The vorticity at which a superconducting disc nucleates in a non-uniform field

The linearized Ginzburg–Landau operator H = (−i∇ − A)² acts on the continuum disc r < 1, with ∂ψ/∂r = 0 at r = 1. The field is B = 10 + 8r², so A_φ = 5r + 2r³. Which angular factor e^(imφ) has the lowest level E, and what is E?

Bounds are rounded outwards (lower ones down, upper ones up). Gaps come from the printed numbers.

The enclosed flux is Φ = 5r² + 2r⁴ quanta, and sector m has the potential (m − Φ)²/r². Since 0 ≤ Φ ≤ 7, any m < 0 or m > 7 has a higher potential everywhere than the nearer of those two, and can't be lowest. Put x = r² and write the radial function as r^|m| f(x). For f > 0 obeying the boundary conditions, a sector's lowest level lies within the range of Hf/f (Barta). When its numerator and denominator are expanded in x^j(1 − x)^(n − j), with n the larger degree, Hf/f is a weighted mean of the ratios of their coefficients. Numerical solutions suggest separating the sectors at 7.8.

m = 4: Hf = −4x f″ − 20f′ − (40 − 9x − 20x² − 4x³)f, with f′(1) = −2f(1).
  f = 56 − 132x + 139x² − 79x³ + 24x⁴ − 3x⁵, f′ = −132 + 278x − 237x² + 96x³ − 15x⁴,
  Hf/f = (400 − 888x + 1008x² − 1077x³ + 1121x⁴ − 688x⁵ + 137x⁶ + 36x⁷ − 12x⁸)/(56 − 132x + 139x² − 79x³ + 24x⁴ − 3x⁵).
The ratios are 400/56 ≈ 7.143, 2312/316 ≈ 7.316, 5992/783 ≈ 7.653, 8723/1119 ≈ 7.795, 7776/1014 ≈ 7.669, 4506/599 ≈ 7.523, 1701/226 ≈ 7.527, 377/50 ≈ 7.540, 37/5 ≈ 7.400, all below 7.8.

m = 0: Hf = −4x f″ − 4f′ + (25x + 20x² + 4x³)f, with f′(1) = 0.
  f = 8 − 19x + 19x² − 9x³ + 2x⁴, f′ = −19 + 38x − 27x² + 8x³,
  Hf/f = (76 − 104x + 9x² − x³ + 79x⁴ − 54x⁵ + 4x⁶ + 8x⁷)/(8 − 19x + 19x² − 9x³ + 2x⁴).
The ratios are 76/8 ≈ 9.50, 428/37 ≈ 11.57, 981/73 ≈ 13.44, 1144/81 ≈ 14.12, 745/56 ≈ 13.30, 303/25 ≈ 12.12, 82/7 ≈ 11.71, 17/1 ≈ 17.00, all above 7.8.

m = 1: Hf = −4x f″ − 8f′ − (10 − 21x − 20x² − 4x³)f, with f′(1) = −½f(1).
  f = 19 − 49x + 55x² − 30x³ + 7x⁴, f′ = −49 + 110x − 90x² + 28x³,
  Hf/f = (202 − 431x + 241x² − 9x³ + 204x⁴ − 233x⁵ + 20x⁶ + 28x⁷)/(19 − 49x + 55x² − 30x³ + 7x⁴).
The ratios are 202/19 ≈ 10.63, 983/84 ≈ 11.70, 1897/160 ≈ 11.86, 1801/175 ≈ 10.29, 1028/122 ≈ 8.43, 512/55 ≈ 9.31, 163/15 ≈ 10.87, 22/2 ≈ 11.00, all above 7.8.

m = 2: Hf = −4x f″ − 12f′ − (20 − 17x − 20x² − 4x³)f, with f′(1) = −f(1).
  f = 9 − 22x + 24x² − 13x³ + 3x⁴, f′ = −22 + 48x − 39x² + 12x³,
  Hf/f = (84 − 175x + 106x² − 24x³ + 111x⁴ − 113x⁵ + 8x⁶ + 12x⁷)/(9 − 22x + 24x² − 13x³ + 3x⁴).
The ratios are 84/9 ≈ 9.333, 413/41 ≈ 10.073, 820/81 ≈ 10.123, 821/92 ≈ 8.924, 515/66 ≈ 7.803, 275/30 ≈ 9.167, 87/8 ≈ 10.875, 9/1 ≈ 9.000, all above 7.8.

m = 3: Hf = −4x f″ − 16f′ − (30 − 13x − 20x² − 4x³)f, with f′(1) = −(3/2)f(1).
  f = 77 − 183x + 199x² − 118x³ + 38x⁴ − 5x⁵, f′ = −183 + 398x − 354x² + 152x³ − 25x⁴,
  Hf/f = (618 − 1469x + 1687x² − 1481x³ + 1374x⁴ − 920x⁵ + 223x⁶ + 52x⁷ − 20x⁸)/(77 − 183x + 199x² − 118x³ + 38x⁴ − 5x⁵).
The ratios are 618/77 ≈ 8.03, 3475/433 ≈ 8.03, 8708/1074 ≈ 8.11, 12400/1545 ≈ 8.03, 11119/1418 ≈ 7.84, 6699/854 ≈ 7.84, 2657/331 ≈ 8.03, 612/76 ≈ 8.05, 64/8 ≈ 8.00, all above 7.8.

m = 5: Hf = −4x f″ − 24f′ − (50 − 5x − 20x² − 4x³)f, with f′(1) = −(5/2)f(1).
  f = 55 − 133x + 141x² − 80x³ + 24x⁴ − 3x⁵, f′ = −133 + 282x − 240x² + 96x³ − 15x⁴,
  Hf/f = (442 − 971x + 1065x² − 1191x³ + 1288x⁴ − 766x⁵ + 145x⁶ + 36x⁷ − 12x⁸)/(55 − 133x + 141x² − 80x³ + 24x⁴ − 3x⁵).
The ratios are 442/55 ≈ 8.04, 2565/307 ≈ 8.36, 6644/750 ≈ 8.86, 9560/1053 ≈ 9.08, 8263/934 ≈ 8.85, 4543/538 ≈ 8.44, 1625/197 ≈ 8.25, 354/42 ≈ 8.43, 36/4 ≈ 9.00, all above 7.8.

m = 6: Hf = −4x f″ − 28f′ − (60 − x − 20x² − 4x³)f, with f′(1) = −3f(1).
  f = 16 − 39x + 40x² − 20x³ + 4x⁴, f′ = −39 + 80x − 60x² + 16x³,
  Hf/f = (132 − 204x + 41x² − 116x³ + 384x⁴ − 236x⁵ + 16x⁷)/(16 − 39x + 40x² − 20x³ + 4x⁴).
The ratios are 132/16 ≈ 8.25, 720/73 ≈ 9.86, 1589/142 ≈ 11.19, 1649/155 ≈ 10.64, 870/104 ≈ 8.37, 342/43 ≈ 7.95, 121/10 ≈ 12.10, 17/1 ≈ 17.00, all above 7.8.

m = 7: Hf = −4x f″ − 32f′ − (70 + 3x − 20x² − 4x³)f, with f′(1) = −(7/2)f(1).
  f = 43 − 109x + 114x² − 58x³ + 12x⁴, f′ = −109 + 228x − 174x² + 48x³,
  Hf/f = (478 − 707x + 167x² − 402x³ + 1178x⁴ − 740x⁵ + 8x⁶ + 48x⁷)/(43 − 109x + 114x² − 58x³ + 12x⁴).
The ratios are 478/43 ≈ 11.12, 2639/192 ≈ 13.74, 5963/363 ≈ 16.43, 6558/382 ≈ 17.17, 3830/245 ≈ 15.63, 1485/96 ≈ 15.47, 393/21 ≈ 18.71, 30/2 ≈ 15.00, all above 7.8.

So the ground state has m = 4. Polynomials fitted to flatten Hf/f about the numerical energies, checked exactly, for it and for m = 3, which lies about 0.434 higher:
degree | E ≥ | E ≤ | m = 3 level ≥ | ≤ | E's gap/splitting | seconds
3 | 3.4 | 10.7 | 4.2 | 10.7 | 17 | 0.01
4 | 7.24 | 7.86 | 7.70 | 8.26 | 1.4 | 0.02
6 | 7.545 | 7.558 | 7.979 | 7.991 | 0.030 | 0.02
8 | 7.551099 | 7.551114 | 7.984949 | 7.984982 | 3.5e-5 | 0.03
11 | 7.5511060834 | 7.5511060920 | 7.984965124 | 7.984965150 | 2.0e-8 | 0.04

The candidate sectors' lowest levels are about 11.025 (m = 0), 10.830 (m = 1), 9.419 (m = 2), 7.985 (m = 3), 7.551 (m = 4), 8.640 (m = 5), 11.502 (m = 6) and 16.264 (m = 7). The commutator bound H ≥ B would claim 10, which is false here: it omits a boundary term.

The lowest sector as B is scaled:
factor | m | lower | upper
0.3 | 0 | 1.7203 | 1.7204
0.55 | 2 | 3.7873 | 3.7874
0.85 | 3 | 6.1902 | 6.1903
1 | 4 | 7.5511 | 7.5512
1.1 | 4 | 8.5208 | 8.5209